29 free fermions in a floor plan of ten rectangles

A B C ·
D E F G
H I J ·

The lettered columns are 3, 2, 2 and 2 wide, and the rows, from the top, 1, 1 and 2 high. Spinless fermions fill the lowest 29 levels λₙ of the continuum −∇² in their union, which has hard walls. Bound each level and the total energy. What would spin change?

Bounds are rounded outwards (lower ones down, upper ones up). Gaps and percentages come from the printed bounds.

With area 30, the Li–Yau bound on the sum is 2π×29²/30 ≥ 176.1. Cutting the region into rectangles, and freeing each side that isn't entirely wall, lowers every level. A rectangle's levels are π² times the sum of (half-waves/length)² along x and y:

piece | size | hard on | levels/π²
ABCDEFHIJ | 7×4 | left, bottom, top | (1/14)² + (1/4)² = 53/784; (3/14)² + (1/4)² = 85/784; (5/14)² + (1/4)² = 149/784; (1/14)² + (1/2)² = 25/98; (3/14)² + (1/2)² = 29/98; (1/2)² + (1/4)² = 5/16; (5/14)² + (1/2)² = 37/98; (9/14)² + (1/4)² = 373/784; (1/2)² + (1/2)² = 1/2; (1/14)² + (3/4)² = 445/784; (3/14)² + (3/4)² = 477/784; (9/14)² + (1/2)² = 65/98; (11/14)² + (1/4)² = 533/784; (5/14)² + (3/4)² = 541/784; (1/2)² + (3/4)² = 13/16; (11/14)² + (1/2)² = 85/98; (13/14)² + (1/4)² = 725/784; (9/14)² + (3/4)² = 765/784; (1/14)² + 1 = 197/196; (3/14)² + 1 = 205/196; (13/14)² + (1/2)² = 109/98; (5/14)² + 1 = 221/196; (11/14)² + (3/4)² = 925/784; (15/14)² + (1/4)² = 949/784; (1/2)² + 1 = 5/4; (15/14)² + (1/2)² = 137/98; (9/14)² + 1 = 277/196; (13/14)² + (3/4)² = 1117/784; too high: (17/14)² + (1/4)² = 1205/784
G | 2×1 | right, bottom, top | (1/4)² + 1 = 17/16; too high: (3/4)² + 1 = 25/16

Hard partitions raise every level:

piece | size | levels/π²
ABCDEFHIJ | 7×4 | (1/7)² + (1/4)² = 65/784; (2/7)² + (1/4)² = 113/784; (3/7)² + (1/4)² = 193/784; (1/7)² + (1/2)² = 53/196; (2/7)² + (1/2)² = 65/196; (4/7)² + (1/4)² = 305/784; (3/7)² + (1/2)² = 85/196; (5/7)² + (1/4)² = 449/784; (4/7)² + (1/2)² = 113/196; (1/7)² + (3/4)² = 457/784; (2/7)² + (3/4)² = 505/784; (3/7)² + (3/4)² = 585/784; (5/7)² + (1/2)² = 149/196; (6/7)² + (1/4)² = 625/784; (4/7)² + (3/4)² = 697/784; (6/7)² + (1/2)² = 193/196; (1/7)² + 1 = 50/49; 1 + (1/4)² = 17/16; (5/7)² + (3/4)² = 841/784; (2/7)² + 1 = 53/49; (3/7)² + 1 = 58/49; 1 + (1/2)² = 5/4; (6/7)² + (3/4)² = 1017/784; (4/7)² + 1 = 65/49; (8/7)² + (1/4)² = 1073/784; (5/7)² + 1 = 74/49; (8/7)² + (1/2)² = 305/196; 1 + (3/4)² = 25/16; too high: (1/7)² + (5/4)² = 1241/784
G | 2×1 | (1/2)² + 1 = 5/4; too high: 1 + 1 = 2

Crouzeix–Raviart levels μₙ on triangles of diameter at most h give 1/λₙ ≤ 1/μₙ + (0.1893h)² (Liu). This proves λ₃₃ ≥ 16.7, which lets the Lehmann–Goerisch method turn 32 piecewise polynomial Ritz functions into lower bounds. Level by level, there are four lower bounds and two upper ones:

n | ≥ cut | ≥ enclosing 9×4 box | ≥ Liu | ≥ Lehmann | ≤ Ritz | ≤ partitioned
1 | 0.66 | 0.73 | 0.81 | 0.81419 | 0.81420 | 0.82
2 | 1.07 | 1.10 | 1.40 | 1.40563 | 1.40564 | 1.43
3 | 1.87 | 1.71 | 2.37 | 2.38861 | 2.38862 | 2.43
4 | 2.51 | 2.56 | 2.65 | 2.66649 | 2.66650 | 2.67
5 | 2.92 | 2.58 | 3.24 | 3.26140 | 3.26141 | 3.28
6 | 3.08 | 2.95 | 3.73 | 3.75927 | 3.75928 | 3.84
7 | 3.72 | 3.56 | 4.23 | 4.25719 | 4.25720 | 4.29
8 | 4.69 | 3.66 | 5.43 | 5.47604 | 5.47606 | 5.66
9 | 4.93 | 4.41 | 5.64 | 5.67845 | 5.67846 | 5.70
10 | 5.60 | 5.00 | 5.71 | 5.75216 | 5.75217 | 5.76
11 | 6.00 | 5.51 | 6.31 | 6.35187 | 6.35188 | 6.36
12 | 6.54 | 5.67 | 7.24 | 7.31342 | 7.31345 | 7.37
13 | 6.70 | 6.03 | 7.32 | 7.38377 | 7.38379 | 7.51
14 | 6.81 | 6.58 | 7.62 | 7.69347 | 7.69349 | 7.87
15 | 8.01 | 6.64 | 8.66 | 8.74707 | 8.74709 | 8.78
16 | 8.56 | 6.85 | 9.33 | 9.44133 | 9.44139 | 9.72
17 | 9.12 | 7.50 | 9.92 | 10.03170 | 10.03176 | 10.08
18 | 9.63 | 8.41 | 9.99 | 10.10428 | 10.10435 | 10.49
19 | 9.91 | 8.43 | 10.45 | 10.56598 | 10.56603 | 10.59
20 | 10.32 | 8.59 | 10.55 | 10.66653 | 10.66658 | 10.68
21 | 10.48 | 9.93 | 11.16 | 11.30566 | 11.30574 | 11.69
22 | 10.97 | 9.99 | 11.59 | 11.72911 | 11.72918 | 12.34
23 | 11.12 | 10.26 | 12.17 | 12.32532 | 12.32551 | 12.34
24 | 11.64 | 10.35 | 12.59 | 12.75828 | 12.75850 | 12.81
25 | 11.94 | 10.48 | 12.86 | 13.02627 | 13.02642 | 13.10
26 | 12.33 | 10.96 | 13.09 | 13.27411 | 13.27439 | 13.51
27 | 13.79 | 11.52 | 14.43 | 14.64234 | 14.64305 | 14.91
28 | 13.94 | 11.81 | 14.87 | 15.09372 | 15.09494 | 15.36
29 | 14.06 | 12.33 | 15.12 | 15.35778 | 15.36011 | 15.43

Below, bracketing sums the cut and partitioned columns, and the finer Liu row and the last row sum theirs. The other rows are separate runs. Rows with a polynomial degree use Lehmann–Goerisch and Ritz, on meshes that are plain or graded towards the re-entrant corners. Liu's totals are compared with the last upper bound.

method | size | total ≥ | total ≤ | gap/upper | time
bracketing | 2 and 2 pieces | 222 | 247 | 10% | –
Liu, h = 0.56 | 704 edges | 207.8 | – | 15% | 0.1 s
Liu, h = 0.14 | 11600 edges | 240.4 | – | 1.2% | 3.1 s
degree 2 | 217 functions | no bound, as Ritz value 32 is 17.76 | 255.6 | – | 20 ms
degree 3 | 508 functions | 236.4 | 244.2 | 3.2% | 60 ms
degree 3, graded | 748 functions | 238.6 | 243.9 | 2.2% | 80 ms
degree 5, graded | 2816 functions | 243.2714 | 243.2772 | 0.0024% | 0.4 s

With spin ½, the 29 particles can share orbitals.

up, down | lower | upper | share of the polarized energy
28, 1 | 228.72 | 228.74 | 94%
27, 2 | 215.03 | 215.05 | 88%
26, 3 | 202.78 | 202.79 | 83%
25, 4 | 192.17 | 192.18 | 79%
24, 5 | 182.41 | 182.42 | 75%
23, 6 | 173.41 | 173.42 | 71%
22, 7 | 165.34 | 165.35 | 68%
21, 8 | 159.09 | 159.10 | 65%
20, 9 | 153.46 | 153.47 | 63%
19, 10 | 148.55 | 148.56 | 61%
18, 11 | 144.33 | 144.34 | 59%
17, 12 | 141.54 | 141.55 | 58%
16, 13 | 138.89 | 138.90 | 57%
15, 14 | 137.15 | 137.16 | 56%